Quantum energy of scalar vibrations on the hyperhoneycomb lattice at T = 1/4

The infinite hyperhoneycomb lattice has sites A, B, C and D in each cell (r₁,r₂,r₃). The bonds are A–B, A–B(0,−1,0), A–D(0,0,−1), B–C, C–D, C–D(−1,0,0) and their translates, where a bare letter means cell 0. Each site has one displacement u, with mass 4 on A and 1 on B, C, D and a pinning energy (1/2)u². Bonds have energy ½κ(u − u′)², with κ = 1 on every bond. With ħ and Boltzmann's constant 1, bound W, the excess of the quantum over the classical mean energy per mode.

Bounds are rounded outwards (lower ones down, upper ones up), and the gaps between them come from the printed numbers.

W is the mean of g = T(y coth y − 1), y = 2√x, over the eigenvalues x = ω² of D, the matrix of force constants with each row divided by the mass of its site. As a sum of 2Tx/(x + ν²) over Matsubara frequencies ν, g(x) has derivatives of alternating sign. The absolute entries of D map the site weights (1, 4, 7, 6) to (9/2, 25, 44, 39), at most 13/2 times as much, so x ≤ 13/2, and pinning gives x ≥ 1/4.

Site A has three springs to mass 1, so Dᵢᵢ = 1 and (D²)ᵢᵢ = 1² + 3×1/4 = 7/4.
Site B has two springs to mass 4 and one spring to mass 1, so Dᵢᵢ = 4 and (D²)ᵢᵢ = 4² + 2×1/4 + 1 = 35/2.
Site C has three springs to mass 1, so Dᵢᵢ = 4 and (D²)ᵢᵢ = 4² + 3×1 = 19.
Site D has one spring to mass 4 and two springs to mass 1, so Dᵢᵢ = 4 and (D²)ᵢᵢ = 4² + 1/4 + 2×1 = 73/4.

For k = 0, 1, …, the moments mₖ = ⟨xᵏ⟩ begin 1, 13/4, 113/8, 1105/16, 11483/32, 124063/64, 1377707/128, 15612799/256. The means of (13/2 − x)xᵏ begin 13/4, 7, 91/4, 1441/16, 394, 29389/16. Those of (x − 1/4)xᵏ begin 3, 213/16, 2097/32, 21861/64, 236643/128, 2631351/256, and with both factors 99/16, 21, 675/8, 23775/64.

A Gauss, Radau or Lobatto rule replaces the spectrum by a few weighted nodes with the same moments up to order K, fixing none, one or both ends of x's range as nodes. The others are the roots of a polynomial that is orthogonal under the weight which vanishes at those ends. The rule integrates a Hermite interpolant of g, whose remainder has one sign, so rules with a node at 1/4 give lower bounds and the others upper bounds.
K = 1: Lobatto gives (13/25) g(1/4) + (12/25) g(13/2) ≈ 0.0407 + 0.4919, so W ≥ 0.532.
   Gauss gives g(13/4), so W ≤ 0.653.
K = 2: Radau gives (19/67) g(1/4) + (48/67) g(71/16) ≈ 0.0221928 + 0.5758068, so W ≥ 0.597.
   Radau gives (169/226) g(28/13) + (57/226) g(13/2) ≈ 0.3649 + 0.2585, so W ≤ 0.624.
K = 3: Lobatto gives 0.2051 g(1/4) + 0.63362 g(112/33) + 0.16127 g(13/2) ≈ 0.01605 + 0.42598 + 0.16528, so W ≥ 0.6073.
   Gauss, from the roots of 2x² − 13x + 14, gives 0.5000 g((13 − √57)/4) + 0.5000 g((13 + √57)/4) ≈ 0.17235 + 0.44178, so W ≤ 0.6142.
K = 4: Radau, from the roots of 1102x² − 8667x + 14388, gives 0.1453 g(1/4) + 0.47480 g(2.3808) + 0.3799 g(5.484) ≈ 0.0114 + 0.2491 + 0.3499, so W ≥ 0.6104.
   Radau, from the roots of 532x² − 2847x + 2408, gives 0.3943 g(1.053) + 0.5007 g(4.299) + (893/8506) g(13/2) ≈ 0.1105 + 0.3942 + 0.1076, so W ≤ 0.6123.
K = 5: Lobatto, from the roots of 9224x² − 59925x + 77600, gives 0.10778 g(1/4) + 0.38475 g(1.7859) + 0.4262 g(4.711) + 0.08125 g(13/2) ≈ 0.00843 + 0.16336 + 0.35614 + 0.08327, so W ≥ 0.61120.
   Gauss, from the roots of 3572x³ − 36252x² + 100889x − 62521, gives 0.32213 g(0.86640) + 0.41466 g(3.4840) + 0.2632 g(5.799) ≈ 0.07681 + 0.28377 + 0.25115, so W ≤ 0.61173.
K = 6: Radau, from the roots of 842852x³ − 9320552x² + 29834219x − 24760141, gives 0.06951 g(1/4) + 0.31661 g(1.2875) + 0.39185 g(3.8604) + 0.222029 g(5.91041) ≈ 0.005440 + 0.104354 + 0.287286 + 0.214416, so W ≥ 0.61149.
   Radau, from the roots of 170284x³ − 1543184x² + 3819448x − 2143047, gives 0.28984 g(0.79285) + 0.348389 g(3.02887) + 0.3069400 g(5.240703) + 0.05483 g(13/2) ≈ 0.064121 + 0.216640 + 0.274672 + 0.056193, so W ≤ 0.61163.

Gaps are relative to the last row's midpoint, W ≈ 0.612, and K = 9 is skipped.
K | W ≥ | W ≤ | gap/W
6 | 0.61149 | 0.61163 | 0.023%
7 | 0.611553 | 0.611590 | 0.0060%
8 | 0.6115784 | 0.6115854 | 0.0011%
10 | 0.61158336 | 0.61158378 | 6.9×10⁻⁵%
These rules and 16 exact moments took 0.09 s. The Wigner–Kirkwood series begins 13/12 − 113/90 + 442/189 − 22966/4725 ≈ −2.694, with growing terms. At K = 8, knowing only x ≤ 13 gives W ≤ 0.6115875, and having no ceiling W ≤ 0.6115898, which multiply the gap by 1.3 and 1.6. A floor of 0 in place of 1/4 gives W ≥ 0.6115770, which multiplies it by 1.2.

Taking diagonal elements on B alone, with moments 1, 4, 35/2, 161/2, 385, 3809/2, …, bounds its kinetic energy per coordinate: 0.493124026 ≤ ⟨p²/2m⟩ ≤ 0.493124122, where classically it is 1/8.